Diffusion coefficient of a lattice gas whose particles have two internal states

Each site of an infinite chain is empty (0) or holds one particle, in state X or Y. Strings of adjacent sites change at these rates:
X0 ⇌ 0X: 4 both ways
XY ⇌ YX: 2 both ways
X ⇌ Y: 1/4 both ways
XX ⇌ YY: 1 both ways
In equilibrium the sites are independent, and 0, X, Y have probabilities 1/3, 1/3, 1/3. Particles are conserved, so there is no gap: if nothing else is conserved, hydrodynamics predicts that a wave of small wave number k relaxes at the rate Dk². Bound the Green–Kubo coefficient D.

Bounds are rounded outwards (lower ones down, upper ones up). Percentages come from the printed bounds, and the one after “at least” is rounded down.

The density is 2/3, and the particle number's variance per site is χ = 2/9. By the Varadhan–Spohn formula, Dχ is the infimum of ΣPc(d + δG)². The sum is over the forward moves, of probability P, rate c and particle displacement d, and δG is the change in any weighted count G of local patterns. G = 0 gives Dχ ≤ (1/9)(4) = 4/9, so D ≤ 2.

Upper bounds. Let N count a pattern, with * for any site. Scaling one count optimally removes b²/A, where b = ΣPc·d·δG and A = ΣPc·δG². For G = N(XY) − N(YX), the flux Pc splits by (d, δG), apart from (0, 0), as (0, −2): 2/81, (0, −1): 23/162, (0, 1): 7/162, (1, 0): 16/81, (1, 1): 16/81, (1, 2): 4/81. The distinct gains from a pattern of up to 3 sites that contains no 0, alone or less its mirror image:
G | b | A | D ≤
N(XY) | 4/27 | 29/81 | 1.725
N(XXY) | 4/81 | 533/2916 | 1.940
N(XY) − N(YX) | 8/27 | 55/81 | 1.419
N(XXY) − N(YXX) | 8/81 | 353/1458 | 1.819
Together, N(XY) − N(YX), N(X*Y) − N(Y*X) and N(XYY) − N(YYX) have A = [[990,−360,294], [−360,1062,174], [294,174,353]]/1458 and b = (8/27, 0, 8/81). The weights −A⁻¹b = (−0.569, −0.222, 0.175) remove b·A⁻¹b, and give D ≤ 1.320.

Lower bounds. Take other reversible rates a, of either sign, on the same moves, such that forward minus backward rates in a window equal h(window less its last site) − h(window less its first). Then ΣPa·δG = 0 for every G, and Cauchy–Schwarz gives Dχ ≥ (ΣPad)²/Σ(Pa²/c).
With each rule padded to 2 sites (an odd extra site goes on the right), take a = 19 for X0→0X, 18 for XY→YX, 1 for XX→YX, 1 for XY→YY, −1 for XX→YY, and otherwise 0. Then h = 19[X], where brackets test a pattern. So Dχ ≥ (19/9)²/(1045/36), and D ≥ 38/55.
With each rule padded to 3 sites (an odd extra site goes on the right), take a = 33 for X00→0X0, 33 for X0X→0XX, 33 for X0Y→0XY, 25 for XY0→YX0, 20 for XYX→YXX, 20 for XYY→YXY, 6 for 0XX→0YX, 6 for 0XY→0YY, −2 for XX0→XY0, −1 for XXX→XYX, −1 for XXY→XYY, −2 for YX0→YY0, −1 for YXX→YYX, −1 for YXY→YYY, −4 for XX0→YY0, 1 for XXX→YYX, 1 for XXY→YYY, and otherwise 0. Then h = 33[X*] − 6[XX] − 6[XY] + 6[YX] + 6[YY]. So Dχ ≥ (11/3)²/(279/4), and D ≥ 242/279.

Optimizing over all patterns, or all such rates, within a window:
sites | independent choices of a | D ≥ | D ≤ | seconds
2 | 2 | 0.6909 | 1.419 | 0.01
3 | 6 | 0.8674 | 1.320 | 0.01
4 | 19 | 1.177 | 1.300 | 0.1
5 | 55 | 1.221 | 1.295 | 0.8
6 | 168 | 1.258 | – | 1

So 1.258 ≤ D ≤ 1.295, a width of 2.9% of the upper bound. The uncorrelated estimate G = 0 is too high by at least 54%. With the same rates at other densities (a on 5 sites, G on 4):
density | bound from G = 0 | D ≥ | D ≤
2/11 | 2.000 | 1.732 | 1.777
2/5 | 2.000 | 1.473 | 1.545
6/7 | 2.000 | 1.073 | 1.142
18/19 | 2.000 | 1.008 | 1.072